The first gap of a non-separable three-dimensional optical lattice, without searching the zone

An atom in the infinite continuum has H = −(∂x² + ∂y² + ∂z²) + V, of period 2π in each coordinate, with

V = −1.5 C₁ − 1.5 C₂ − 2.5 C₃ + 0.5 C₄ + 0.5 C₅ − 0.2 C₆ + C₇ − 0.2 C₈
C₁ = cos x
C₂ = cos y
C₃ = cos z
C₄ = cos y cos z
C₅ = cos 2z
C₆ = cos 2x cos z
C₇ = cos x cos 2z
C₈ = cos 2x cos 2y

All quantities are dimensionless, and Eₙ(k) is the nth Bloch level. Bound Δ = min E₂(k) − max E₁(k).

Bounds are rounded outwards (lower ones down, upper ones up). Percentages and bounds on Δ come from the printed numbers.

First compare with separable potentials. For factors in [−1, 1], a product falls short of 1 by at most the sum of their shortfalls, and is at most the mean of their squares. Both bounds are exact at the origin:

−1 + cos y + cos z ≤ C₄ ≤ 1/2 + (1/4) cos 2y + (1/4) cos 2z
−1 + cos 2x + cos z ≤ C₆ ≤ 1/2 + (1/4) cos 4x + (1/4) cos 2z
−1 + cos x + cos 2z ≤ C₇ ≤ 1/2 + (1/4) cos 2x + (1/4) cos 4z
−1 + cos 2x + cos 2y ≤ C₈ ≤ 1/2 + (1/4) cos 4x + (1/4) cos 4y
V ≥ V₋ = −1.7 − 0.5 cos x − 0.1 cos 4x − cos y − 0.05 cos 4y − 2 cos z + 1.45 cos 2z
V ≤ V₊ = 1.15 − 1.5 cos x − 0.15 cos 2x − 1.5 cos y − 0.075 cos 2y − 2.7 cos z + 0.625 cos 2z + 0.25 cos 4z

Their bands are sums of one-dimensional bands, whose edges are periodic or antiperiodic levels. Leaving out the constants:

axis | V₋: band 1 starts above | V₋: band 2 starts above | V₊: band 1 ends below
x | −0.115 | 0.464 | −0.739
y | −0.379 | 0.595 | −0.717
z | −0.851 | −0.062 | −1.399

So E₁ ≤ 1.15 − 0.739 − 0.717 − 1.399 = −1.705 and, exciting along x, E₂ ≥ −1.7 + 0.464 − 0.379 − 0.851 = −2.466. These bounds overlap, so they don't decide whether there is a gap.

Next put walls at x, y, z = ±π. Every Bloch state is allowed by free (Neumann) walls, and every state within hard (Dirichlet) walls obeys any Bloch condition. So at all k, E₂ is at least the second free level N₂, and E₁ at most the first hard level D₁. The box's states separate by parity. Term by term V ≥ −(1.5×1 + 1.5×1 + 2.5×1 + 0.5×1 + 0.5×1 + 0.2×1 + 1×1 + 0.2×1) = −7.9, and subdividing the cell proves V ≥ v = −5.11.

The factor cosⁿ(x/2) vanishes on the walls, and has ⟨−∂x²⟩ = n²/(8n − 4) and ⟨cos hx⟩ = n!²/[(n − h)!(n + h)!]. The product with n = 3, 2 and 2 has kinetic energy 9/20 + 1/3 + 1/3, and ⟨C₁⟩ = 3/4, ⟨C₂⟩ = 2/3, ⟨C₃⟩ = 2/3, ⟨C₄⟩ = 4/9, ⟨C₅⟩ = 1/6, ⟨C₆⟩ = 1/5, ⟨C₇⟩ = 1/8 and ⟨C₈⟩ = 1/20. So D₁ ≤ −2.294.

N₂ is the least of the second all-even free level and the other parities' lowest ones.

In large bases of sines and cosines, Ritz's method and a Schur complement, with V ≥ −5.11 on the omitted functions, give:

walls | first function | its energy | lowest level | second level
free | 1 | 0 | [−2.417, −2.416] | [−0.566, −0.565]
free | sin(z/2) | 1.5 | [−1.42819, −1.42818] | –
free | sin(y/2) | 1 | [−1.274, −1.273] | –
free | sin(x/2) | 1 | [−1.112, −1.111] | –
free | sin(y/2) sin(z/2) | 2.625 | [−0.131, −0.130] | –
free | sin(x/2) sin(z/2) | 2.5 | [0.252, 0.253] | –
free | sin(x/2) sin(y/2) | 2 | [−0.057, −0.056] | –
free | sin(x/2) sin(y/2) sin(z/2) | 3.625 | [1.472, 1.473] | –
hard | cos(x/2) cos(y/2) cos(z/2) | −1.875 | [−2.37107, −2.37106] | –

So N₂ ≥ −1.42819, from the sin(z/2) level, D₁ ≤ −2.37106, and Δ ≥ 0.94287. Conversely, E₂ ≤ −1.42818 at k = (0, 0, 1/2) and E₁ ≥ −2.37107 at (1/2, 1/2, 1/2), so Δ ≤ 0.94289. Reflected in the walls, a box's states are Bloch states, and here the walls lose nothing within the precision. Smaller bases, with at least one function for each level, fall short of that upper bound on Δ as follows.

kinetic energy up to | free functions | N₂ ≥ | D₁ ≤ | Δ ≥ | relative shortfall | time
1 | 11 | −4.78 | −1.87 | −2.91 | 409% | 56 ms
2.5 | 35 | −3.18 | −1.87 | −1.31 | 239% | 0.2 s
5 | 78 | −1.65 | −2.32 | 0.67 | 29% | 62 ms
10 | 184 | −1.4338 | −2.3669 | 0.9331 | 1.0% | 53 ms
20 | 471 | −1.42823 | −2.37099 | 0.94276 | 0.014% | 0.1 s

Moving one pair of walls to 0 and 2π gives N₂ ≥ −2.402 and D₁ ≤ −1.08 for x; N₂ ≥ −2.396 and D₁ ≤ −1.25 for y; N₂ ≥ −2.407 and D₁ ≤ −1.408 for z. Each of these fails to separate the bands.